Testing six moments of three qubits

X, Y, Z are Pauli matrices. Does any state have these means?
  (a) ⟨Z₂⟩ = −0.3, ⟨X₁X₂⟩ = 0.1, ⟨X₂X₃⟩ = 0.8, ⟨X₂Z₃⟩ = 0.3, ⟨X₁Y₂Y₃⟩ = 0.9, ⟨X₁Z₂X₃⟩ = 0.3
  (b) ⟨Z₂⟩ = −0.1, ⟨X₁X₂⟩ = −0.9, ⟨X₂X₃⟩ = 0, ⟨X₂Z₃⟩ = −0.3, ⟨X₁Y₂Y₃⟩ = 0.5, ⟨X₁Z₂X₃⟩ = 0
  (c) ⟨Z₂⟩ = 0.1, ⟨X₁X₂⟩ = 0.2, ⟨X₂X₃⟩ = −0.7, ⟨X₂Z₃⟩ = −0.5, ⟨X₁Y₂Y₃⟩ = −0.3, ⟨X₁Z₂X₃⟩ = −0.5
  (d) ⟨Z₂⟩ = 0.8, ⟨X₁X₂⟩ = −0.6, ⟨X₂X₃⟩ = −0.1, ⟨X₂Z₃⟩ = −0.5, ⟨X₁Y₂Y₃⟩ = 0, ⟨X₁Z₂X₃⟩ = 0.5

(a) For A = x₁·X₂ + x₂·X₁Z₂ + x₃·iY₂ + x₄·X₃ + x₅·iX₂Y₃ with real x, every state has ⟨A†A⟩ = xᵀMx ≥ 0. Here Mᵢⱼ is the real part of ⟨Oᵢ†Oⱼ⟩, for the operators O in A:
  M₁₁ = 1; M₁₂ = 0; M₁₃ = −⟨Z₂⟩; M₁₄ = ⟨X₂X₃⟩; M₁₅ = 0
  M₂₂ = 1; M₂₃ = ⟨X₁X₂⟩; M₂₄ = ⟨X₁Z₂X₃⟩; M₂₅ = −⟨X₁Y₂Y₃⟩
  M₃₃ = 1; M₃₄ = 0; M₃₅ = 0
  M₄₄ = 1; M₄₅ = −⟨X₂Z₃⟩
  M₅₅ = 1
With the given numbers, M = [[1, 0, 0.3, 0.8, 0], [0, 1, 0.1, 0.3, −0.9], [0.3, 0.1, 1, 0, 0], [0.8, 0.3, 0, 1, −0.3], [0, −0.9, 0, −0.3, 1]]. No principal 2 × 2 minor is negative. Completing squares,
  10xᵀMx = (1/10)(10x₁ + 3x₃ + 8x₄)² + (1/10)(−9x₂ − 3x₄ + 10x₅)² + (1/30)(x₂ − 8x₃ + 9x₄)² + (19/330)(2x₂ + 11x₃)² + (18/11)x₂².

No square has a negative coefficient, which proves nothing by itself. But the means are those of |↑↑↑⟩ − 2|↑↑↓⟩ − |↑↓↑⟩ + 2|↑↓↓⟩ − |↓↑↑⟩ − |↓↑↓⟩ − 2|↓↓↑⟩ − 2|↓↓↓⟩ (with Z = 1 on ↑), of squared norm 20.

(b) With the given numbers, M = [[1, 0, 0.1, 0, 0], [0, 1, −0.9, 0, −0.5], [0.1, −0.9, 1, 0, 0], [0, 0, 0, 1, 0.3], [0, −0.5, 0, 0.3, 1]]. Completing squares,
  10xᵀMx = (1/10)(10x₁ + x₃)² + (1/10)(10x₄ + 3x₅)² + (9/110)(−10x₂ + 11x₃)² + (5/44)(4x₂ − 11x₅)² − (93/20)x₅².

The squared forms are independent, so a negative coefficient makes xᵀMx negative for some x, and no state has these means. For example, A = 2X₁Z₂ + 2iY₂ + iX₂Y₃ demands 9 + 8⟨X₁X₂⟩ − 4⟨X₁Y₂Y₃⟩ ≥ 0, but 9 + 8·(−0.9) − 4·0.5 = −0.2.

(c) With the given numbers, M = [[1, 0, −0.1, −0.7, 0], [0, 1, 0.2, −0.5, 0.3], [−0.1, 0.2, 1, 0, 0], [−0.7, −0.5, 0, 1, 0.5], [0, 0.3, 0, 0.5, 1]]. Completing squares,
  10xᵀMx = (1/10)(10x₁ − x₃ − 7x₄)² + (1/10)(3x₂ + 5x₄ + 10x₅)² + (1/260)(−65x₂ − 7x₃ + 26x₄)² + (1/26260)(13x₂ + 505x₃)² − (3614/505)x₂².

No state has these means: A = X₂ + X₁Z₂ + 2X₃ − iX₂Y₃ demands 7 + 4⟨X₂X₃⟩ + 4⟨X₁Z₂X₃⟩ + 2⟨X₁Y₂Y₃⟩ + 4⟨X₂Z₃⟩ ≥ 0, but 7 + 4·(−0.7) + 4·(−0.5) + 2·(−0.3) + 4·(−0.5) = −0.4.

(d) With the given numbers, M = [[1, 0, −0.8, −0.1, 0], [0, 1, −0.6, 0.5, 0], [−0.8, −0.6, 1, 0, 0], [−0.1, 0.5, 0, 1, 0.5], [0, 0, 0, 0.5, 1]]. Completing squares,
  10xᵀMx = (5/2)(x₄ + 2x₅)² + (2/5)(−4x₁ − 3x₂ + 5x₃)² + (1/30)(−2x₁ + 10x₂ + 15x₄)² + (2/345)(−31x₁ + 23x₂)² − (242/115)x₁².

No state has these means: A = 2X₂ + 2X₁Z₂ + 3iY₂ − X₃ + iX₂Y₃ demands 19 − 12⟨Z₂⟩ − 4⟨X₂X₃⟩ + 12⟨X₁X₂⟩ − 4⟨X₁Z₂X₃⟩ − 4⟨X₁Y₂Y₃⟩ + 2⟨X₂Z₃⟩ ≥ 0, but 19 − 12·0.8 − 4·(−0.1) + 12·(−0.6) − 4·0.5 + 2·(−0.5) = −0.4.